The lowest σ level of NHe⁸⁺ at R = 0.68, by local energies

In atomic units and in the 3D continuum, one electron has h = −∇²/2 − 7/r₁ − 2/r₂, with the two centres fixed 0.68 apart. Bound its lowest energy E.

Final and intermediate bounds are rounded outwards (lower ones down, upper ones up), with their coefficients and those of P rounded in the safe direction. Gaps come from the printed bounds.

1. The united atom. Giving the centres 7/9 and 2/9 of the kinetic energy makes h an average of two atoms of charge 9: E ≥ −9²/2 = −40.5.

2. Separation. Put ξ = (r₁ + r₂)/0.68, η = (r₂ − r₁)/0.68, x = (1 − η)/2 and ψ = (ξ + c)^σ·e^(βη − pξ)P(x), with σ = 6.12/(2p) − 1. Then hψ/ψ + 2p²/0.68² = (GP/P − f)/(2r₁r₂), where y = 1/(ξ + c),
f = σ[2pc + σ + 1 − 2(p(c² − 1) + cσ)y + (σ − 1)(c² − 1)y²] and GP = x(1 − x)(4(p² − β²)P + 4βP′ − P″) + (1 − 2x)((2β − 3.4)P − P′).
By Barta's inequality, P > 0 and GP ≥ P·max f prove that h is at least −2p²/R², with R the distance between the centres. P comes from the power series, and a polynomial is nonnegative on [0, 1] if its coefficients' running sums are.
At p = 2.62, σ = 6.12/5.24 − 1 ≈ 0.16794, and c = 0.97 gives f ≤ 1.050 − 0.002y + 0.009y² ≤ 1.052 for 0 < y ≤ 1/1.97.
With β = 1.8, P = 1 − 0.9x + 1.6x² has GP − 1.052P = 0.048 + 0.1844x + 10.57136x² + 12.564x³ − 23.19616x⁴, with running sums 0.048, 0.2324, 10.80376, 23.36776, 0.1716.
So E ≥ −2·2.62²/0.68² = −17161/578 ≥ −29.6904.
At p = 2.57, σ = 6.12/5.14 − 1 ≈ 0.19066, and c = 0.97 gives f ≤ 1.178 − 0.012y + 0.010y² ≤ 1.178 for 0 < y ≤ 1/1.97.
With β = 1.9, P = 1 − 0.8x + x² + 0.6x³ has GP − 1.178P = 0.022 + 0.122x + 0.17872x² + 25.97648x³ − 18.95184x⁴ − 7.18776x⁵, with running sums 0.022, 0.144, 0.32272, 26.2992, 7.34736, 0.1596.
So E ≥ −2·2.57²/0.68² ≥ −28.5680.
At p = 2.53, σ = 6.12/5.06 − 1 ≈ 0.20949, and c = 0.96 gives f ≤ 1.2710 − 0.0011y + 0.0130y² ≤ 1.2739 for 0 < y ≤ 1/1.96.
With β = 1.9, P = 1 − 0.88x + 0.67x² + 0.41x⁴ has GP − 1.2739P = 0.0061 + 0.004632x + 0.022919x² + 0.02358x³ + 12.826089x⁴ − 8.214924x⁵ − 4.577076x⁶, with running sums 0.0061, 0.010732, 0.033651, 0.057231, 12.88332, 4.668396, 0.09132.
So E ≥ −2·2.53²/0.68² ≥ −27.6856.
At p = 2.524, σ = 6.12/5.048 − 1 ≈ 0.21236, and c = 0.96 gives f ≤ 1.2866 − 0.0025y + 0.0132y² ≤ 1.2888 for 0 < y ≤ 1/1.96.
With β = 2, P = 1 − 0.69x + 0.46x² + 0.01x³ + 0.21x⁴ + 0.25x⁵ has GP − 1.2888P = 0.0012 + 0.017576x + 0.03605824x² − 0.0142384x³ + 0.0063152x⁴ + 12.2522608x⁵ − 9.92070784x⁶ − 2.370576x⁷, with running sums 0.0012, 0.018776, 0.05483424, 0.04059584, 0.04691104, 12.29917184, 2.378464, 0.007888.
So E ≥ −2·2.524²/0.68² ≥ −27.5544.
At p = 2.521, σ = 6.12/5.042 − 1 ≈ 0.21380, and c = 0.96 gives f ≤ 1.2944 − 0.0032y + 0.0132y² ≤ 1.2963 for 0 < y ≤ 1/1.96.
With β = 1.9, P = 1 − 0.8963x + 0.5951x² − 0.1348x³ + 0.1429x⁴ + 0.0896x⁵ + 0.1278x⁶ has GP − 1.2963P = 0.00023769x + 0.0001327968x² − 0.0000159304x³ − 0.0002308136x⁴ + 0.0028473828x⁵ + 7.0189248388x⁶ − 5.5104166152x⁷ − 1.4034694392x⁸, with running sums 0, 0.00023769, 0.0003704868, 0.0003545564, 0.0001237428, 0.0029711256, 7.0218959644, 1.5114793492, 0.10800991.
So E ≥ −2·2.521²/0.68² ≥ −27.4890.

3. A trial state. Take e^(−2.43ξ)Y with Y = 1 + 2η + 2.4η² + 2.7η³ + 1.5η⁴. The volume element is (ξ² − η²)dξ dη. So for charges Z₁ and Z₂ and a decay rate w in ξ, ⟨h⟩ = 2⟨w²(ξ² − 1) + (1 − η²)Y′²/Y² − R(Z₁ + Z₂)ξ − R(Z₁ − Z₂)η⟩/(R²⟨ξ² − η²⟩), with separate averages over ξ and η. The weight e^(−4.86ξ) on ξ > 1 gives ⟨ξ⟩ = 293/243 and ⟨ξ²⟩ = 88349/59049. Also
Y² = 1 + 4η + 8.8η² + 15η³ + 19.56η⁴ + 18.96η⁵ + 14.49η⁶ + 8.1η⁷ + 2.25η⁸ and (1 − η²)Y′² = 4 + 19.2η + 51.44η² + 82.56η³ + 67.77η⁴ − 4.56η⁵ − 87.21η⁶ − 97.2η⁷ − 36η⁸.
The weight Y² has mean 3812/375 on |η| < 1, and gives ⟨η⟩ = 41695/53368, ⟨η²⟩ ≈ 0.6593158 and ⟨(1 − η²)Y′²/Y²⟩ = 95771/53368. So
⟨h⟩ ≈ 2(2.43²·0.496198 + 1.794540 − 6.12·1.205761 − 3.4·0.7812734)/(0.68²(1.496198 − 0.6593158)), and ⟨h⟩ ≤ −27.4490.

Result: −27.4890 ≤ E ≤ −27.449. Relative to the trial state's total binding, 27.449, the gaps are 47.5% (united atom), 8.2% (P of degree 2), 4.1% (P of degree 3), 0.86% (P of degree 4), 0.38% (P of degree 5) and 0.15% (P of degree 6). Numerical separation gives −27.4620 (uncertified), 0.027 above the lower bound and 0.013 below the upper. At p = 2.521, the best functions of ξ and η would have max f ≈ 1.29576 and min GP/P ≈ 1.30096 (uncertified), where the proof has 1.2963 for both.
With the centres' own energy 14/0.68, the total lies between −6.9008 and −6.8607, at least 17.5992 above the separated limit −49/2.

Second case. One electron has h = −∇²/2 − 7/r₁ − 2/r₂, with the two centres fixed 0.98 apart.

1. The united atom. As in the last case.

2. Separation. Put ξ = (r₁ + r₂)/0.98, η = (r₂ − r₁)/0.98, x = (1 − η)/2 and ψ = (ξ + c)^σ·e^(βη − pξ)P(x), with σ = 8.82/(2p) − 1. Then hψ/ψ + 2p²/0.98² = (GP/P − f)/(2r₁r₂), where y = 1/(ξ + c),
f = σ[2pc + σ + 1 − 2(p(c² − 1) + cσ)y + (σ − 1)(c² − 1)y²] and GP = x(1 − x)(4(p² − β²)P + 4βP′ − P″) + (1 − 2x)((2β − 4.9)P − P′).
At p = 3.9, σ = 8.82/7.8 − 1 ≈ 0.13077, and c = 1 gives f ≤ 1.17 − 0.03y ≤ 1.17 for 0 < y ≤ 1/2.
With β = 2.6, P = 1 − 0.9x + 5.7x² has GP − 1.17P = 0.03 + 0.023x + 93.481x² + 101.1x³ − 192.66x⁴, with running sums 0.03, 0.053, 93.534, 194.634, 1.974.
So E ≥ −2·3.9²/0.98² ≥ −31.6744.
At p = 3.71, σ = 8.82/7.42 − 1 ≈ 0.18868, and c = 0.98 gives f ≤ 1.597 − 0.014y + 0.007y² ≤ 1.597 for 0 < y ≤ 1/1.98.
With β = 2.8, P = 1 − 0.9x + 2.8x² + 4.8x³ has GP − 1.597P = 0.003 + 0.0237x + 0.12524x² + 235.61108x³ − 120.6072x⁴ − 113.74272x⁵, with running sums 0.003, 0.0267, 0.15194, 235.76302, 115.15582, 1.4131.
So E ≥ −2·3.71²/0.98² = −2809/98 ≥ −28.6633.
At p = 3.585, σ = 8.82/7.17 − 1 ≈ 0.23013, and c = 0.97 gives f ≤ 1.8836 − 0.0052y + 0.0105y² ≤ 1.8837 for 0 < y ≤ 1/1.97.
With β = 2.9, P = 1 − 0.99x + 0.87x² + 0.27x³ + 1.48x⁴ has GP − 1.8837P = 0.0063 − 0.001237x + 0.02407x² − 0.009445x³ + 76.272784x⁴ − 49.835631x⁵ − 26.297972x⁶, with running sums 0.0063, 0.005063, 0.029133, 0.019688, 76.292472, 26.456841, 0.158869.
So E ≥ −2·3.585²/0.98² ≥ −26.7644.
At p = 3.574, σ = 8.82/7.148 − 1 ≈ 0.23391, and c = 0.97 gives f ≤ 1.9105 − 0.0073y + 0.0106y² ≤ 1.9105 for 0 < y ≤ 1/1.97.
With β = 3, P = 1 − 0.811x + 0.549x² + 0.023x³ + 0.451x⁴ + 0.859x⁵ has GP − 1.9105P = 0.0005 + 0.0012195x − 0.000824644x² + 0.01326794x³ + 0.009470996x⁴ + 60.433771412x⁵ − 47.271487168x⁶ − 12.965663536x⁷, with running sums 0.0005, 0.0017195, 0.000894856, 0.014162796, 0.023633792, 60.457405204, 13.185918036, 0.2202545.
So E ≥ −2·3.574²/0.98² ≥ −26.6004.
At p = 3.572, σ = 8.82/7.144 − 1 ≈ 0.23460, and c = 0.969 gives f ≤ 1.9137 − 0.0043y + 0.0110y² ≤ 1.9144 for 0 < y ≤ 1/1.969.
With β = 3, P = 1 − 0.815x + 0.522x² − 0.054x³ + 0.242x⁴ + 0.386x⁵ + 0.743x⁶ has GP − 1.9144P = 0.0006 + 0.002472x + 0.00220736x² + 0.007693632x³ + 0.010555264x⁴ − 0.019884544x⁵ + 62.252990784x⁶ − 49.762485248x⁷ − 11.172294848x⁸, with running sums 0.0006, 0.003072, 0.00527936, 0.012972992, 0.023528256, 0.003643712, 62.256634496, 12.494149248, 1.3218544.
So E ≥ −2·3.572²/0.98² ≥ −26.5706.

3. A trial state. Take e^(−3.46ξ)Y with Y = 1 + 2η + 4η² + 10η³ + 8η⁴. The weight e^(−6.92ξ) on ξ > 1 gives ⟨ξ⟩ = 198/173 and ⟨ξ²⟩ = 39829/29929. Also
Y² = 1 + 4η + 12η² + 36η³ + 72η⁴ + 112η⁵ + 164η⁶ + 160η⁷ + 64η⁸ and (1 − η²)Y′² = 4 + 32η + 180η² + 576η³ + 1228η⁴ + 1312η⁵ − 388η⁶ − 1920η⁷ − 1024η⁸.
The weight Y² has mean 15731/315 on |η| < 1, and gives ⟨η⟩ = 13328/15731, ⟨η²⟩ ≈ 0.7420842 and ⟨(1 − η²)Y′²/Y²⟩ = 44224/15731. So
⟨h⟩ ≈ 2(3.46²·0.330783 + 2.811264 − 8.82·1.144509 − 4.9·0.8472443)/(0.98²(1.330783 − 0.7420842)), and ⟨h⟩ ≤ −26.4413.

Result: −26.5706 ≤ E ≤ −26.4413. Relative to the trial state's total binding, 26.4413, the gaps are 53.2% (united atom), 19.8% (P of degree 2), 8.4% (P of degree 3), 1.2% (P of degree 4), 0.60% (P of degree 5) and 0.49% (P of degree 6). Numerical separation gives −26.5454 (uncertified). At p = 3.572, the best functions of ξ and η would have max f ≈ 1.91410 and min GP/P ≈ 1.92114 (uncertified), where the proof has 1.9144 for both.
With the centres' own energy 14/0.98, the total lies between −12.2849 and −12.1555, at least 12.2151 above the separated limit −49/2.